The transverse-field Ising model on a 7-site fragment of the face-centred cubic lattice, at Γ = 3

With Pauli matrices on 7 sites, H = C − Γ Σ Xᵢ and C = Σ J ZᵢZⱼ over 12 bonds:
J = −1 on 1–2, 1–3, 1–4, 2–3, 2–4, 3–4, 3–5, 3–6, 4–6, 5–6, 5–7, 6–7
Bound the lowest energy E₀.

Bounds are rounded outwards (lower ones down, upper ones up), and the values g(b) are rounded down before they are summed. Errors come from the printed bounds.

C is least, −12, in 2 configurations, such as all up. So −12 − 7×3 = −33 ≤ E₀ ≤ −21, the energy with every X = 1. Give each site half of its bonds' energy, of size at most ½Σ|J|. Xᵢ anticommutes with that, so E₀ ≥ −√(3² + 1²) − 3×√(3² + 1.5²) − 2×√(3² + 2²) − √(3² + 2.5²) ≥ −24.341.

No off-diagonal element is positive, so E₀ ≥ min Hψ/ψ over configurations, for any ψ > 0 (Barta). Take ψ = r^(C/2) with r = 0.834. If flipping site i raises C by 2bᵢ, then Hψ/ψ = Σ g(bᵢ) with g(b) = −b/2 − 3×0.834ᵇ, which is at least −3.711 at b = 5, −3.452 at 4, −3.241 at 3, −3.087 at 2, −3.002 at 1, −3 at 0, −3.098 at −1, −3.314 at −2, −3.672 at −3, −4.201 at −4, −4.936 at −5. The worst configuration at each value of C:
C | configurations | down spins of the worst | Hψ/ψ
−12 | 2 | {} | g(5) + 2g(4) + 3g(3) + g(2) ≥ −23.425
−8 | 2 | {1…6} | g(5) + g(4) + 2g(3) + g(2) + g(1) + g(−2) ≥ −23.048
−6 | 10 | {5} | g(4) + 3g(3) + g(2) + g(0) + g(−3) ≥ −22.934
−4 | 10 | {6} | 3g(3) + g(2) + g(1) + g(0) + g(−4) ≥ −23.013
−2 | 14 | {3} | 3g(2) + 3g(1) + g(−5) ≥ −23.203
0 | 30 | {1,2,3,5,6} | g(3) + 3g(1) + g(0) + g(−2) + g(−4) ≥ −22.762
2 | 38 | {1,2,4,5,6} | g(2) + 2g(1) + g(0) + g(−1) + g(−2) + g(−5) ≥ −23.439
4 | 20 | {1,2,6} | g(1) + g(0) + 3g(−1) + g(−2) + g(−4) ≥ −22.811
6 | 2 | {1,2,5,6} | 3g(−1) + 3g(−2) + g(−3) ≥ −22.908
So Barta's bound is E₀ ≥ −23.439.

The eigenvector certifies −22.45012 ≤ E₀ ≤ −22.45011. It has mean X ≈ 0.90, and weight ≈ 0.15 on the 2 minima of C. Optimized Barta and Rayleigh bounds, with sizes counted after symmetry, and errors from that upper end relative to the 1.45011 that it gains below −21:
  log ψ ∝ C (1 parameter): −23.429 (68%) and −22.416 (2.4%)
  a weight per bond (10 parameters): −23.086 (44%) and −22.418 (2.2%)
  + ZᵢZⱼ at distance 2 (15 parameters): −22.778 (23%) and −22.4472 (0.20%)
  + all ZᵢZⱼ (16 parameters): −22.689 (16%) and −22.4480 (0.15%)
  + any function of each bᵢ (25 parameters): −22.485 (2.4%) and −22.45002 (<0.01%)
Minimizing ⟨H⟩ subject only to ⟨O†O⟩ ≥ 0 needs no enumeration. It gives −22.569 (8.2%; 54 moments) with O spanned by 1 and single Paulis, −22.569 (8.2%; 117 moments) with bond ZZ too and −22.45035 (0.017%; 597 moments, 0.3 s) with all bond strings.

The two simple lower bounds at other fields, each retuned:
Γ | anticommutation ≥ | r | Barta ≥ | E₀ ≤
0.25 | −12.14 | 0.49 | −12.19 | −12.06
1 | −13.99 | 0.652 | −13.74 | −13.10
10 | −71.09 | 0.9492 | −70.61 | −70.32